Local-energy lower bounds in the M = 0⁺ sector of charges −2, −1, +5 with masses 6, 1, 6 in a plane

Particles 1, 2 and 3 have charges −2, −1, +5 and masses 6, 1, 6, and move in a continuous plane, with 1/r potentials. With ħ = 1,
H = p₁²/12 + p₂²/2 + p₃²/12 − 10/r₁ − 5/r₂ + 2/r₁₂,
where r₁ and r₂ are measured from particle 3 and p₃ = −p₁ − p₂.
The M = 0⁺ sector has angular momentum 0 and even parity under reflection. Its continuum starts at E∞ = −600, the 1s energy of the pair (1, 3), whose reduced mass is 3. Bound the bottom E₁ of its spectrum from below without knowing any higher level, with gaps relative to the binding energy B = E∞ − E₁.

Bounds and the final range are rounded outwards (lower ends down, upper ends up). Gaps come from the printed numbers.

Barta's inequality. Take φ = exp(−S), which needn't be normalizable. Writing ψ = φf gives ⟨H⟩ = ∫ |φ|² Σᵢ|∇ᵢf|²/(2mᵢ) + ⟨Hφ/φ⟩, so E₁ is at least the infimum of the local energy Hφ/φ = V + Σᵢ(ΔᵢS − |∇ᵢS|²)/(2mᵢ). The poles of the potential V cancel if S's slope in each distance is exactly that pair's reduced mass times its attraction, divided by ½ (in a plane), here 3 × 10/0.5, (6/7) × 5/0.5 and −(6/7) × 2/0.5. That gives S₀ = 60r₁ + (60/7)r₂ − (24/7)r₁₂ and, with θᵢ the angle at particle i,
Hφ/φ = −4548/7 + (240/7) cos θ₁ + (1440/49) cos θ₂ − (600/7) cos θ₃.
This is least on a straight line, since a stationary triangle would need all three cosines' coefficients to share a strict sign. With particle 1, 2 or 3 in the middle it is −36276/49, −35796/49 or −24516/49, so E₁ ≥ −36276/49. Dropping the repulsion and p₃² gives −1250, which is worse. From above, 111 Hylleraas terms give E₁ ≤ −616.927, which sets the scale B ≈ 16.93.

Cubic corrections. Take S = S₀ + P/(ℓ² + r₁² + r₂²) with ℓ = 0.05, where the cubic P leaves those slopes unchanged wherever two particles meet. Hφ/φ is concave in P, so the best P solves a convex problem. Its terms were dropped one at a time, always the one least missed on a sample of triangles. The table admits them in the reverse order, and gives the best bound so far:
term added | E₁ ≥ | gap/B
r₂(r₁² − r₁₂²) | −36276/49 | 7.3
r₁₂² | −731 | 6.7
r₁³ | −668 | 3.0
r₂³ | −663.4 | 2.7
[r₁r₂(r₁ + r₂ − r₁₂) + r₁₂(r₁² + r₂²)/2] | −650.2 | 2.0
r₁₂³ | −649.6 | 1.9
r₁(r₂² − r₁₂²) | −642.2 | 1.5
r₁² | −640.5 | 1.4
r₂² | −639.4 | 1.3
r₁₂(r₁² − r₂²) | −639.1 | 1.3
With all the terms, ℓ = 0.02 gives −646.8, ℓ = 0.1 gives −644.9 and ℓ = 0.3 gives −672.4.

Certificates. Clearing denominators turns Hφ/φ − E into a polynomial of degree 11, and its Bernstein coefficients are checked to be nonnegative on boxes of size and shape that cover all triangles, however large. With P's coefficients rounded, which can cost a little,
P = 0.2r₁₂² − 4.2r₁³ − 2.9r₂(r₁² − r₁₂²) proves E₁ ≥ −668.6;
P = 0.056r₁² + 0.12r₁₂² − 9.5r₁³ − 3.3r₂³ − 1.5r₁₂³ − 2.3r₁(r₂² − r₁₂²) − 4.2r₂(r₁² − r₁₂²) + 4.5[r₁r₂(r₁ + r₂ − r₁₂) + r₁₂(r₁² + r₂²)/2] proves E₁ ≥ −641.7. On a few triangles, the local energy of S₀ compares as follows with that for the last P, whose three parts use the unrounded slopes:
r₁, r₂, r₁₂ | Hφ/φ for S₀ | S's three slopes | V | terms linear in S | quadratic term | Hφ/φ
0.02, 0.04, 0.02 | −740 | 58.8, 6.83, −0.660 | −525.0 | 585.3 | −671.7 | −611.4
0.02, 0.04, 0.04 | −637 | 58.3, 7.03, 1.11 | −575.0 | 575.3 | −622.8 | −622.5
0.02, 0.1, 0.12 | −500 | 59.2, 4.01, 3.57 | −533 | 506 | −611 | −638
0.04, 0.02, 0.02 | −731 | 53.3, 9.30, −0.997 | −400 | 497 | −607 | −510
0.04, 0.06, 0.08 | −579 | 55.0, 6.99, 2.59 | −308.3 | 252.9 | −552.4 | −607.8
0.06, 0.08, 0.1 | −606 | 53.3, 7.39, 2.55 | −209 | 168 | −538 | −579
0.1, 0.04, 0.08 | −683 | 49.1, 11.5, 0.981 | −200.0 | 279.6 | −544.3 | −464.7
0.12, 0.16, 0.2 | −606 | 52.3, 7.77, 2.47 | −104.58 | 77.75 | −522.53 | −549.36

What holds the cubic bound down at ℓ = 0.05. The dual optimum (uncertified) is a distribution over the triangles where Hφ/φ is least. Each row merges nearby triangles and shows the heaviest:
weight | r₁, r₂, r₁₂
48% | 0.0214, 0.0729, 0.0859
21% | 0.0046, 0.0545, 0.0499 (flat)
15% | infinitely large, as 1.00 : 0.70 : 0.30 (flat)
6% | infinitely large, as ≈ 0 : 1.00 : 1.00 (flat)
5% | 0.0176, ≈ 0, 0.0176 (flat)
5% | 0.0139, 0.0139, ≈ 0 (flat)
< 1% | all others

Higher degrees. Take S = S₀ + P/(ℓ² + r₁² + r₂²)ⁿ, with P of degree 2n + 1 and ℓ from a coarse scan:
n | coefficients | ℓ | E₁ ≥ | gap/B | seconds
1 | 10 | 0.05 | −639.1 | 1.3 | 0.9
2 | 40 | 0.03 | −619.07 | 0.13 | 7
3 | 98 | 0.02 | −617.458 | 0.031 | 30
So −617.458 ≤ E₁ ≤ −616.927. The binding energy lies between 16.927 and 17.458.